Proving the ground-state spin of a tetrahedron of two-orbital ions with nine electrons as Hund's coupling varies

The cluster has eight orbitals and nine electrons, with model parameters in eV:
- ions A, B, C and D: orbitals a and b at ε = 0, with b raised by 0.5; U = 2, J = 0.3
Each atom has Σ εᵢnᵢ + U Σ nᵢ↑nᵢ↓, plus Kanamori's (U − 5J/2)nᵢnⱼ − 2J Sᵢ·Sⱼ + J(c†ᵢ↑c†ᵢ↓cⱼ↓cⱼ↑ + h.c.) for each pair of its orbitals. The hopping −t Σσ (c†ᵢσ cⱼσ + h.c.) has t = 1 for A(a)–B(a), B(a)–C(a), C(a)–D(a), A(a)–D(a), A(a)–C(a) and B(a)–D(a).

Let H(λ) be this Hamiltonian with J multiplied by λ. E(S) is the finite model's lowest energy with nine electrons and total spin S. Which spin is lowest at each point of 0.2 ≤ λ ≤ 0.6?

Lower bounds are rounded down, intervals where the spin is proved are rounded inwards, and those that contain a crossing outwards. Percentages come from the printed intervals.

Values on a grid prove nothing in between, but each E is a minimum of functions linear in λ, and so is concave. It therefore lies above the chord through any two lower bounds, between their points, and below the straight line ⟨H(λ)⟩ of any one trial state, whose slope is that state's energy of the J terms per unit λ. The lower bounds below come from verified Cholesky factorizations (the numbers of multiplets are 1344 for S = 3/2, 216 for S = 5/2 and eight for S = 7/2; 14 s in all), and the lines from the lowest state at each point, rounded upwards.

λ | E(3/2) ≥ | line above E(3/2) | E(5/2) ≥ | line above E(5/2) | E(7/2) ≥ | line above E(7/2) | other spins ≥
0.2 | 10.0617 | 10.6727 − 3.0549λ | 10.0918 | 10.8176 − 3.6287λ | 10.1599 | 11.0001 − 4.1999λ | 10.0876
0.253 | 9.8992 | 10.6773 − 3.0749λ | 9.8991 | 10.82 − 3.6391λ | 9.9373 | 11.0001 − 4.1999λ | 9.9376
0.3 | 9.7543 | 10.6819 − 3.0917λ | 9.7279 | 10.8224 − 3.6479λ | 9.7399 | 11.0001 − 4.1999λ | 9.7990
0.33 | 9.6614 | 10.6852 − 3.1021λ | 9.6184 | 10.8241 − 3.6533λ | 9.6139 | 11.0001 − 4.1999λ | 9.7100
0.6 | 8.6586 | 11.0652 − 4.0107λ | 8.5703 | 11.0325 − 4.1033λ | 8.4799 | 11.0001 − 4.1999λ | 8.7920

Between λ = 0.3 and 0.33, the chord under E(7/2) minus the line 10.8224 − 3.6479λ above E(5/2) goes from 0.01187 to −0.004693, which gives S = 5/2 from 0.3 up to 0.321. Between λ = 0.33 and 0.3, the chord under E(5/2) minus the line 11.0001 − 4.1999λ above E(7/2) goes from 0.004267 to −0.01223, which gives S = 7/2 from 0.33 down to 0.3223. The points were chosen one at a time, each near the middle of a long stretch that was still open. Using every interval's chords and the lines from its two ends, they decide this much:

point added | proved | share of the range left open
0.2 and 0.6 | S = 3/2 on (0.2, 0.24); S = 7/2 on (0.373, 0.6) | 33%
0.3 | S = 3/2 on (0.2, 0.251); S = 5/2 on (0.255, 0.321); S = 7/2 on (0.336, 0.6) | 4.8%
0.33 | S = 3/2 on (0.2, 0.2515); S = 5/2 on (0.2543, 0.3215); S = 7/2 on (0.3223, 0.6) | 0.90%
0.253 | S = 3/2 on (0.2, 0.2525); S = 5/2 on (0.2532, 0.3215); S = 7/2 on (0.3223, 0.6) | 0.38%

The quartet and the sextet cross somewhere in 0.2525 ≤ λ ≤ 0.2532. At λ = 0.253 their lines' slopes are −3.0749 and −3.6391, so raising λ favours the sextet. The sextet and the octet cross somewhere in 0.3215 ≤ λ ≤ 0.3223. At λ = 0.33 their lines' slopes are −3.6533 and −4.1999, so raising λ favours the octet.